Bazley's projection for a perturbed oscillator in four dimensions

(a) A particle in four dimensions has H = −∇² + V with V = V₀ + P, V₀ = r²/4 and P = 6r²/(r² + 4) (ħ²/2m = 1). E₀ is its lowest energy with angular momentum ℓ = 3. Bound E₀ from below using only matrix elements of 1/P.
(b) As in (a), with P = 12r²/(r² + 4).

Bounds are rounded outwards (lower ones down, upper ones up). Gaps and percentages come from the rounded numbers as printed.

(a) Writing ψ = r³Yf(r), with Y a spherical harmonic, makes f a radial function in 10 dimensions, with ∇²f = f″ + 9f′/r and weight r⁹.

With V₀ alone the levels are eₙ = (1/2)(4n + 10), so E₀ ≥ 5. As P > 0, Cauchy–Schwarz gives P ≥ Σ|φᵢ⟩(M⁻¹)ᵢⱼ⟨φⱼ| over the first few eigenfunctions, with Mᵢⱼ = (φᵢ, φⱼ/P). This leaves all other levels unmoved. Here 1/P = 1/6 + 2/(3r²). In units of ‖φ₀‖², integrals are averages over e^(−r²/2), with ⟨rⁿ⁺²⟩/⟨rⁿ⟩ = n + 10.

Start with φ₀ = e^(−r²/4):
  M₀₀ = ⟨2/(3r²) + 1/6⟩ = 1/12 + 1/6 = 1/4
The lowest level moves to 5 + 4 = 9, but e₁ = 7 stays put and caps the bound.

Add φ₁ = (1 − r²/10)e^(−r²/4), of energy 7 and squared norm 1/5:
  M₀₁ = ⟨2/(3r²) + 1/10 − r²/60⟩ = 1/12 + 1/10 − 1/6 = 1/60
  M₁₁ = ⟨2/(3r²) + 1/30 − 2r²/75 + r⁴/600⟩ = 1/12 + 1/30 − 4/15 + 1/5 = 1/20
On this span the operator is diag(e) + M⁻¹diag(‖φ‖²) = [[100/11, −3/11], [−15/11, 122/11]]. Its characteristic equation 11E² − 222E + 1105 = 0 has no root below 8.919, which is under e₂ = 9 and so bounds E₀.

Add φ₂ = (1 − r²/5 + r⁴/120)e^(−r²/4), of energy 9 and squared norm 1/15:
  M₀₂ = ⟨2/(3r²) + 1/30 − r²/36 + r⁴/720⟩ = 1/12 + 1/30 − 5/18 + 1/6 = 1/180
  M₁₂ = ⟨2/(3r²) − 1/30 − 7r²/225 + r⁴/240 − r⁶/7200⟩ = 1/12 − 1/30 − 14/45 + 1/2 − 7/30 = 1/180
  M₂₂ = ⟨2/(3r²) − 1/10 − 13r²/450 + 13r⁴/1800 − 11r⁶/21600 + r⁸/86400⟩ = 1/12 − 1/10 − 13/45 + 13/15 − 77/90 + 14/45 = 1/60
On this span the operator is diag(e) + M⁻¹diag(‖φ‖²) = [[173/19, −24/95, −6/95], [−24/19, 1067/95, −42/95], [−18/19, −126/95, 1251/95]]. Its characteristic equation 95E³ − 3183E² + 35065E − 126945 = 0 has no root below 8.92, which is under e₃ = 11 and so bounds E₀.

Upper bound. Take f = (4 + r²)φ with φ = e^(−3r²/8), where the prefactor cancels the denominator of P. Averaging over the normalized φ², ⟨rⁿ⁺²⟩/⟨rⁿ⟩ = 2(n + 10)/3, so ⟨r²⟩ = 20/3, ⟨r⁴⟩ = 160/3 and ⟨r⁶⟩ = 4480/9. Then
  norm = ⟨r⁴ + 8r² + 16⟩ = 160/3 + 160/3 + 16 = 368/3
  kinetic = ⟨9r⁶/16 + 3r⁴/2 + r²⟩ = 280 + 80 + 20/3 = 1100/3
  potential = ⟨r⁶/4 + 8r⁴ + 28r²⟩ = 1120/9 + 1280/3 + 560/3 = 6640/9
and E₀ ≤ (1100/3 + 6640/9)/(368/3) = 2485/276 < 9.004.

So 8.920 ≤ E₀ ≤ 9.004, a gap of 2.1% of the shift that P causes (3.93). Numerically (uncertified) E₀ ≈ 8.9340. On the same scale the lower bounds 5.000, 7.000, 8.919 and 8.920 miss it by 100%, 49%, 0.38% and 0.36%, and the upper by 1.8%.

(b) With V₀ alone the levels are eₙ = (1/2)(4n + 10), so E₀ ≥ 5. Here 1/P = 1/12 + 1/(3r²).

Start with φ₀ = e^(−r²/4):
  M₀₀ = ⟨1/(3r²) + 1/12⟩ = 1/24 + 1/12 = 1/8
The lowest level moves to 5 + 8 = 13, but e₁ = 7 stays put and caps the bound.

Add φ₁ = (1 − r²/10)e^(−r²/4), of energy 7 and squared norm 1/5:
  M₀₁ = ⟨1/(3r²) + 1/20 − r²/120⟩ = 1/24 + 1/20 − 1/12 = 1/120
  M₁₁ = ⟨1/(3r²) + 1/60 − r²/75 + r⁴/1200⟩ = 1/24 + 1/60 − 2/15 + 1/10 = 1/40
On this span the operator is diag(e) + M⁻¹diag(‖φ‖²) = [[145/11, −6/11], [−30/11, 167/11]]. Its characteristic equation 11E² − 312E + 2185 = 0 has no root below 12.6, but e₂ = 9 stays put and caps the bound.

Add φ₂ = (1 − r²/5 + r⁴/120)e^(−r²/4), of energy 9 and squared norm 1/15:
  M₀₂ = ⟨1/(3r²) + 1/60 − r²/72 + r⁴/1440⟩ = 1/24 + 1/60 − 5/36 + 1/12 = 1/360
  M₁₂ = ⟨1/(3r²) − 1/60 − 7r²/450 + r⁴/480 − r⁶/14400⟩ = 1/24 − 1/60 − 7/45 + 1/4 − 7/60 = 1/360
  M₂₂ = ⟨1/(3r²) − 1/20 − 13r²/900 + 13r⁴/3600 − 11r⁶/43200 + r⁸/172800⟩ = 1/24 − 1/20 − 13/90 + 13/30 − 77/180 + 7/45 = 1/120
On this span the operator is diag(e) + M⁻¹diag(‖φ‖²) = [[251/19, −48/95, −12/95], [−48/19, 1469/95, −84/95], [−36/19, −252/95, 1647/95]]. Its characteristic equation 95E³ − 4371E² + 66265E − 330885 = 0 has no root below 12.4963, but e₃ = 11 stays put and caps the bound.

Upper bound. Take f = (4 + r²)φ with φ = e^(−r²/2), where the prefactor cancels the denominator of P. Averaging over the normalized φ², ⟨rⁿ⁺²⟩/⟨rⁿ⟩ = (n + 10)/2, so ⟨r²⟩ = 5, ⟨r⁴⟩ = 30 and ⟨r⁶⟩ = 210. Then
  norm = ⟨r⁴ + 8r² + 16⟩ = 30 + 40 + 16 = 86
  kinetic = ⟨r⁶ + 4r⁴ + 4r²⟩ = 210 + 120 + 20 = 350
  potential = ⟨r⁶/4 + 14r⁴ + 52r²⟩ = 105/2 + 420 + 260 = 1465/2
and E₀ ≤ (350 + 1465/2)/86 = 2165/172 < 12.59.

So 11.00 ≤ E₀ ≤ 12.59, a gap of 21% of the shift that P causes (7.50). Numerically (uncertified) E₀ ≈ 12.498. On the same scale the lower bounds 5.00, 7.00, 9.00 and 11.00 miss it by 100%, 73%, 47% and 20%, and the upper by 1.2%.